Forces and potentials from energy bounds for ¹A′ and ³A″ in BH₂⁵⁺ (isosceles triangle with apex angle 120°, R = 1 bohr)

Two electrons move in the continuum around fixed nuclei: B and H(2) are each a distance R from H(1), at an angle of 120°, where R = 1. In atomic units Ĥ = h₁ + h₂ + 1/r₁₂, with h = −∇²/2 − 5/r_B − 1/r_H(1) − 1/r_H(2). Energies omit the nuclear repulsion, 1/1 + 5/1 + 5/1.732 ≈ 8.887. The point group is Cs, with B at (0.38, 0, 0), H(1) at (−0.57, −0.33, 0) and H(2) at (−1.32, 0.33, 0). In each of the sectors ¹A′ (totally symmetric) and ³A″ (transforming like z), the levels are E₀ ≤ E₁ ≤ …, with each multiplet counted once. What does an enclosure of E₀ prove about the exact state?

Bounds are rounded outwards (lower ones and ρ down, upper ones up), and the factor 2λ + 2c − s is rounded up. Relative widths come from the printed numbers.

Certified lower bounds on the levels of h include −14.096 (1a′), −5.531 (2a′), −4.555 (3a′), −4.512 (1a″), −2.644 (2a″) and −2.386 (3a″). Their sums bound the levels of Ĥ, as the repulsion is positive. Bazley's projection, 1/r₁₂ ≥ (Q r₁₂ Q)⁻¹ with Q spanned by the pairs of 29 orbitals, restores part of it:

sector | some low configurations without repulsion | Bazley's E₀ ≥ | Bazley's E₁ ≥
¹A′ | (1a′)² −28.192, 1a′ 2a′ −19.627, 1a′ 3a′ −18.651 | −25.425 | −18.507
³A″ | 1a′ 1a″ −18.608, 1a′ 2a″ −16.740, 1a′ 3a″ −16.482 | −17.512 | −16.101

A normalized ψ of K correlated Gaussians has λ = ⟨Ĥ⟩ and r = (Ĥ − λ)ψ. Even with half its kinetic energy, h is certified to stay above −29. So with T the electrons' kinetic energy and any s > 0, Ĥ + c ≥ (T + s)/2 for c = 58 + s/2. Given ρ ≤ E₁ and μ ≥ ⟨r|(Ĥ + c)⁻¹|r⟩, the weighted Temple inequality bounds λ − E₀ by ε = μ(ρ + c)/(ρ − λ). Where Bazley's bound on E₀ is closer, ε is the distance to that. The part χ of ψ orthogonal to the exact state lies above ρ and has ⟨χ|Ĥ − E₀|χ⟩ ≤ ε, so ‖χ‖² ≤ b = ε/(ρ − λ) and ⟨χ|T|χ⟩ ≤ τ = 2ε + (2λ + 2c − s)b. By hydrogen's inequality ⟨χ|1/r|χ⟩ ≤ ‖χ‖‖∇χ‖, its 1/r₁₂ is at most √(bτ), and its Σ1/r over both electrons twice that. For an operator A ≥ 0, √⟨A⟩ obeys the triangle inequality, so the exact mean lies between the two values (√⟨ψ|A|ψ⟩ ± √⟨χ|A|χ⟩)², once the larger is divided by 1 − b. Each step is rounded outwards, with μ covering the rounding of λ, and each ± has one more unit in its last digit for the rounding of the root before it.

¹A′ has ρ = −18.507, s = 20 and c = 68. Some smaller bases give:

K | λ | μ | ε | b | τ | √(T in ψ) ± √τ | exact T
16 | −25.2023 | 0.00460 | 0.0341 | 0.00510 | 0.403 | 4.688 ± 0.636 | [16, 29]
32 | −25.20409 | 0.000405 | 0.00300 | 0.000448 | 0.0354 | 4.688 ± 0.190 | [20.2, 23.9]
64 | −25.204258 | 3.24×10⁻⁵ | 0.000240 | 3.59×10⁻⁵ | 0.00284 | 4.6883 ± 0.0534 | [21.4, 22.5]

At K = 128 (14 s), λ = −25.2042706 and μ = 3.11×10⁻⁶. Rounding up, ε = 0.0000230, b = 0.0000230/6.6972706 = 3.44×10⁻⁶, τ = 2·0.0000230 + 65.60·3.44×10⁻⁶ = 0.000272 and √(bτ) = 3.06×10⁻⁵.

A | mean in ψ | its root ± √(bound in χ) | exact mean | relative width
T | 21.98036 | 4.6883 ± 0.0166 | [21.82, 22.14] | 1.5%
1/r₁₂ | 2.808682 | 1.67591 ± 0.00555 | [2.790, 2.828] | 1.4%
Σ1/r_B | 9.359587 | 3.05934 ± 0.00784 | [9.311, 9.408] | 1.0%
Σ1/r_H(1) | 2.031551 | 1.42532 ± 0.00784 | [2.009, 2.054] | 2.2%
Σ1/r_H(2) | 1.163831 | 1.07881 ± 0.00784 | [1.146, 1.181] | 3.0%

³A″ has ρ = −16.101, s = 20 and c = 68. Some smaller bases give:

K | λ | μ | ε | b | τ | √(T in ψ) ± √τ | exact T
32 | −17.4887 | 0.00114 | 0.0233 | 0.0168 | 1.41 | 3.87 ± 1.20 | [7, 27]
64 | −17.48923 | 0.000258 | 0.00965 | 0.00696 | 0.584 | 3.868 ± 0.766 | [9, 22]
128 | −17.48932 | 4.94×10⁻⁵ | 0.00185 | 0.00134 | 0.113 | 3.868 ± 0.338 | [12.4, 17.8]

At K = 256 (74 s), λ = −17.489338 and μ = 1.44×10⁻⁵. Rounding up, ε = 0.000539, b = 0.000539/1.388338 = 0.000389, τ = 2·0.000539 + 81.03·0.000389 = 0.0326 and √(bτ) = 0.00357.

A | mean in ψ | its root ± √(bound in χ) | exact mean | relative width
T | 14.9638 | 3.868 ± 0.182 | [13.5, 16.5] | 20%
1/r₁₂ | 1.03784 | 1.0187 ± 0.0599 | [0.91, 1.17] | 25%
Σ1/r_B | 6.09542 | 2.4689 ± 0.0846 | [5.68, 6.53] | 14%
Σ1/r_H(1) | 1.85611 | 1.3624 ± 0.0846 | [1.63, 2.10] | 25%
Σ1/r_H(2) | 1.15779 | 1.0760 ± 0.0846 | [0.98, 1.35] | 32%

The total energy E is E₀ ∈ [λ − ε, λ] plus the centres' own [8.8867, 8.8868]. The virial theorem gives the force on a uniform stretch, −R dE/dR = E + ⟨T⟩:

state | E | E + ⟨T⟩ | dE/dR | the frame tends to
¹A′ | [−16.3176, −16.3174] | [5.5024, 5.8226] | [−5.83, −5.50] | expand
³A″ | [−8.6032, −8.6025] | [4.8968, 7.8975] | [−7.9, −4.8] | expand

The exact means are ordered (with overlapping ones in braces) as follows.
T: ³A″ < ¹A′
1/r₁₂: ³A″ < ¹A′
Σ1/r_B: ³A″ < ¹A′
Σ1/r_H(1): {³A″, ¹A′}
Σ1/r_H(2): {³A″, ¹A′}